A Landau-level droplet of six spin-polarized fermions at L = 23 with V₁, V₃ and V₅ repulsion: bounds from smaller clusters

Six spin-polarized fermions in the plane are restricted to one Landau level, with orbitals of angular momentum 0, 1, 2, … and total angular momentum L = 23, which leaves 20 states. A pair of relative angular momentum m (odd) has the energy V_m = 1 at m = 1, 0.5 at m = 3, 0.25 at m = 5 and 0 beyond. Bound the least interaction energy E.

Bounds are rounded outwards (lower ones down, upper ones up), the certificate's constant down, and the first term of each S(x) up. Gaps come from the printed numbers.

The energy is Σ V_m n_m, where n_m ≥ 0 is the mean number of pairs with that m, so conditions on the n_m bound it from below. The m of the 15 pairs sum to 6/2 times the part of L that isn't in the centre of mass, so Σ m n_m ≤ 6·23/2 = 69, a mean m ≤ 23/5. The optimum, on the convex hull of V_m, is n₃ = 9 and n₇ = 6, with V₃ = 0.5 and V₇ = 0, so E ≥ 9·0.5 + 6·0 → 4.50.

The guiding-centre structure factor at wave number √x is a mean square. Averaged over directions, that says S(x) = 3 exp(x/2) + Σ n_m L_m(x) ≥ 0, with Laguerre's L_m. With the first term rounded up, that optimum has S(0.7) ≈ 4.26 + 9·(−0.422) + 6·(−0.434) ≈ −2.1. Imposing it at 19 points up to x = 5 gives 5.24, at n₁ ≈ 2.99, n₃ ≈ 4.51 and n₇ ≈ 7.50 (rounded afterwards). The rounded certificate is V_m ≥ 1.0193 − 0.124 m + 0.349 L_m(0.7) for m = 1, 3, …, 23, so E ≥ 15·1.0193 − 0.124·69 − 0.349·4.26 ≥ 5.24.

Clusters give another bound. Let e_k(M) be the least energy of k particles with angular momentum M. Any k of the six have the same energy per pair as the whole, and a mean internal M ≤ 23(k − 1)/5, so the lower convex hull of e_k over all M ≤ 23 bounds that energy. Only M near the mean are listed, but the hull also takes in the others, bounded by diagonalization or by the hull for k − 1.
k = 3, mean M ≤ 46/5: for M = 5 to 14, e₃ ≥ 2.1093, 1.6406, 1.6289, 1.3359, 0.9606, 0.9606, 0.812, 0.4657, 0.4657, 0.4657. The hull rests on M = 9 and 12, so E ≥ (15/3)·[(14/15)·0.9606 + (1/15)·0.4657] ≥ 4.63.
k = 4, mean M ≤ 69/5: for M = 9 to 18, e₄ ≥ 3.6093, 3.1435, 3.1435, 2.7192, 2.4546, 2.0823, 2.0823, 1.9613, 1.6733, 1.3793. The hull rests on M = 10 and 14, so E ≥ (15/6)·[(1/20)·3.1435 + (19/20)·2.0823] ≥ 5.33.
k = 5, mean M ≤ 92/5: for M = 14 to 23, e₅ ≥ 5.373, 4.8969, 4.8969, 4.5795, 4.1324, 3.9295, 3.4863, 3.4863, 3.2824, 3.0497. The hull rests on M = 15 and 20, so E ≥ (15/10)·[(8/25)·4.8969 + (17/25)·3.4863] ≥ 5.90.

From above, the best single configuration, in the orbitals 1, 2, 3, 4, 6, 7, has n₁, n₃, …, n₁₅ ≈ 4.49, 3.38, 2.94, 2.10, 1.15, 0.52, 0.42, 0 and, from all its unrounded n_m, E ≤ 6.92. Diagonalization gives 3.94, 3.63, 3.27, 1.82, 1.07, 0.71, 0.40, 0.15 and E ≤ 6.58.
bound | largest matrix | E ≥ | gap/6.58 | time
pairs | 1 | 4.50 | 32% | –
pairs and S(x) | 1 | 5.24 | 20% | 8 ms
k = 3 | 16 | 4.63 | 30% | 9 ms
k = 4 | 39 | 5.33 | 19% | 9 ms
k = 5 | 57 | 5.90 | 10% | 10 ms

For L = 20 to 25, the best of these methods, rerun at each L, put E in [6.92, 7.32], [6.58, 6.85], [6.24, 6.85], [5.90, 6.58], [5.56, 6.16], [5.22, 5.79]. So it falls strictly on reaching L = 21, where the lowest state can't be a centre-of-mass excitation.